Stark shift of nicotinic acid at 8 kV/cm

Treat nicotinic acid (SMILES O=C(O)c1cccnc1), with the dihedrals O(terminal)–C–C–C(also bonded to H and N) near 0° and O–C–O–H near 0°, as a rigid rotor with principal axes a, b and c, ignoring nuclear spin and any torsion or inversion (whose tunnelling can average away a component of a real dipole). Its calculated dipole (B3LYP/def2-SVPD) is 0.23 D along the a axis and 3.41 D along the b axis. With no angular momentum about the field, a state is a function of the field's direction n = (x, y, z) in the frame (a, b, c). In GHz, with its rounded rotational constants, a coupling of 0.5034 per D·kV/cm and L = −i n×∇ on the unit sphere,

H = 3.95 L_x² + 1.24 L_y² + 0.941 L_z² − 0.9x − 13.7y.

Bound its lowest eigenvalue E, and how well 8 kV/cm orients the dipole. All claims are about this model, not about experiment.

Bounds, including derived ones and any figure marked "at least", are rounded outwards (lower ones down, upper ones up), and the field term's minimum is rounded down. Gaps and percentages come from the printed bounds.

The field term alone gives E ≥ −13.7296. To use the kinetic energy, take Barta's bound E ≥ min Hψ/ψ with ψ = exp(k·n). The linear part of this local energy is (2.181k_x − 0.9)x + (4.891k_y − 13.7)y, when k_z = 0, and the rest is −3.95(n×k)_x² − 1.24(n×k)_y² − 0.941(n×k)_z². Cancelling the linear part, with k ≈ (0.413, 2.8, 0), proves E ≥ −31.3, worse than before. The better choice k = (0.1, 1.15, 0) has

Hψ/ψ ≈ −0.682x − 8.075y − 1.244x² + 0.216xy − 0.009y² − 5.236z².

Add 5.24(x² + y² + z² − 1), which is zero, and complete the squares:

3.996(x + 0.02708y − 0.08533)² + 5.228(y − 0.7706)² + 0.003725z² − 8.373.

Done in exact fractions, this gives E ≥ −8.38.

From above, k = (0.2, 1.6, 0) has |⟨n⟩| = coth 2|k| − 1/(2|k|) = 0.69308, with |k| = 1.6125, and energy (0.69308/1.6125)(1.0905·0.2² + 2.4455·1.6² − 0.9·0.2 − 13.7·1.6). Hence E ≤ −6.78.

For a convergent ladder, keep the spherical harmonics up to J, and within the rest replace the field term by its minimum, about −13.7296. That lowers H and leaves only shell J + 1 coupled; higher shells lie above 0.941(J + 2)(J + 3) − 13.7296. At J = 0 the coupled levels solve E = −0.9²/[3(−11.55 − E)] − 13.7²/[3(−8.84 − E)], the rest of shell 1 lies at −8.54, and the bound is the least of all these.

J | lower | Ritz (upper) | gap/|E| | time
0 | −14 | 0 | 201% | 5 ms
1 | −9.8 | −5.8 | 58% | 6 ms
2 | −7.16 | −6.84 | 4.6% | 5 ms
3 | −6.962 | −6.948 | 0.20% | 6 ms
4 | −6.95574 | −6.95539 | 0.0050% | 8 ms
5 | −6.9556262 | −6.9556203 | 8.5×10⁻⁵% | 8 ms
6 | −6.9556248 | −6.9556246 | 2.9×10⁻⁶% | 10 ms

So the exponentials miss E by 20% from below and 2.5% from above, and the ladder passes them at J = 2 and J = 2. Second-order perturbation theory, −(0.9²/2.181 + 13.7²/4.891)/3 = −12.92, is too low by at least 5.9. Harmonic libration about the field, with quanta 5.083 and 10.40, gives half their sum less 13.7296, or −5.988, too high by at least 0.96. Taken alone, the dipole along a gives [−0.11908, −0.11907] and the dipole along b gives [−6.9263, −6.9262]; their sum is too low by at least 0.089.

E is concave in the field, and its slope against the relative field is −√(0.9² + 13.7²)⟨cos⟩, for the angle between dipole and field. At 7.92 and 8.08 kV/cm it is at least −6.85796 and −7.05351, against at most −6.95562 midway. So (−6.85796 + 6.95562)/0.01 ≤ √(0.9² + 13.7²)⟨cos⟩ ≤ (−6.95562 + 7.05351)/0.01, and for nicotinic acid ⟨cos⟩ lies in [0.7113, 0.7130]. The last Ritz state has ⟨n⟩ = (0.065, 0.709, 0), uncertified, for a dipole along (0.066, 0.998, 0). The next eigenvalue of this H, 2.181 above E without a field, lies in [−2.154511, −2.154509] by the last row's matrices, which is 4.80111 to 4.80112 above it.

Gaps and ratios use the printed bounds unless stated. Intermediate decimals and uncertified values are each rounded from full precision. The comparisons with E use the table's best bounds, which are tighter than the worked exponentials'.